The order of the S and P 1s 3ℓ levels of charges −1, −1, +3 with masses 1, 1, ∞ in a plane

Particles 1, 2 and 3 have charges −1, −1, +3 and masses 1, 1, ∞, and move in a continuous plane, with 1/r potentials. The first two are identical, with spin ½. With ħ = 1,
H = p₁²/2 + p₂²/2 − 3/r₁ − 3/r₂ + 1/r₁₂,
where r₁ and r₂ are measured from particle 3.
Without the repulsion, the second ³S, the third ¹S, the second ³P and the second ¹P levels coincide, in the shell 1s 3ℓ. Here S means angular momentum 0 with even parity under reflection, and P angular momentum 1. The superscripts 1 and 3 mean symmetry and antisymmetry in the positions of 1 and 2. In all these sectors the continuum starts at E∞ = −18, the 1s energy of the pair (1, 3). Prove in which order the levels lie, by enclosing their binding energies B = E∞ − E.

Bounds and intervals are rounded outwards (lower ends down, upper ends up). So are the percentages, which come from the printed intervals.

First-order perturbation theory, which proves no order, starts from B = 0.7200 and raises the energies by these amounts:
level | direct repulsion | exchange | B
³S | 0.4449 | −0.0260 | 0.3011
¹S | 0.4449 | 0.0260 | 0.2491
³P | 0.4892 | −0.0218 | 0.2526
¹P | 0.4892 | 0.0218 | 0.2090
It suggests the energy order ³S < ³P < ¹S < ¹P.

A proof needs an upper bound on one level to fall below a lower bound on another. Bazley's projection replaces 1/r₁₂ by the inverse of the matrix of r₁₂ on j hydrogenic states, which by Cauchy–Schwarz lowers every level. It bounds B for each level and for the next one of its sector:
level | j | B ≤ | next level's B ≤ | exponents of r₁, r₂ in its trial function
³S | 7 | 0.3751 | 0.1850 | (6, 1.4) (6.9, 6.9)
¹S | 9 | 0.3712 | 0.1830 | (6, 1) (6.9, 6.9)
³P | 7 | 0.3495 | 0.1760 | (6, 0.62) (6.9, 6.9)
¹P | 7 | 0.3452 | 0.1740 | (6, 1.4) (6.9, 6.9)

With ρ the bound on the next level, Temple's inequality E ≥ ⟨H⟩ − σ²/(ρ − ⟨H⟩) turns a function of small variance σ² into a lower bound, and Lehmann's method picks the best one. Rayleigh–Ritz gives the upper bound. The functions are those exponentials times angular factors and polynomials of degree up to Ω in r₁, r₂, r₁₂, with exact cusps. Some exponents were tuned beforehand with dozens of terms, which the times leave out. Brackets give the best interval for B so far, Bazley's bound included. A level is refined, up to Ω = 11 or 380 terms, only while its interval overlaps another's, and otherwise keeps its last one.
Ω = 3 (up to 15 terms, 0.6 s): ³S [0.3144, 0.3751], ¹S [0, 0.3712], ³P [0.2781, 0.3495], ¹P [0.2881, 0.3452]. Nothing new is decided.
Ω = 4 (up to 37 terms, 1 s): ³S [0.3474, 0.3751], ¹S [0.3267, 0.3712], ³P [0.3056, 0.3495], ¹P [0.3084, 0.3452]. In energy, this puts ³S below ¹P.
Ω = 5 (up to 73 terms, 2 s): ³S [0.3529, 0.3551], ¹S [0.3303, 0.3535], ³P [0.3184, 0.3495], ¹P [0.3106, 0.3198]. In energy, this puts ³S below ³P; ¹S below ¹P.
Ω = 6 (up to 126 terms, 8 s): ³S [0.35373, 0.35399], ¹S [0.3304, 0.3410], ³P [0.3225, 0.3466], ¹P [0.31111, 0.31178]. In energy, this puts ³S below ¹S; ³P below ¹P.
Ω = 7 (up to 199 terms, 8 s): ¹S [0.3304, 0.3347], ³P [0.3235, 0.3349]. Nothing new is decided.
Ω = 8 (up to 295 terms, 20 s): ¹S [0.3304, 0.3327], ³P [0.3237, 0.3266]. In energy, this puts ¹S below ³P.

So the energies obey ³S < ¹S < ³P < ¹P. Between neighbours whose order is proved, B falls by 5.9 to 6.7% from ³S to ¹S, 1.1 to 2.8% from ¹S to ³P and 3.6 to 4.8% from ³P to ¹P. First order misplaces ³P below ¹S. Upper bounds on the energies alone would have put, for example, ¹P below ³P at Ω = 4.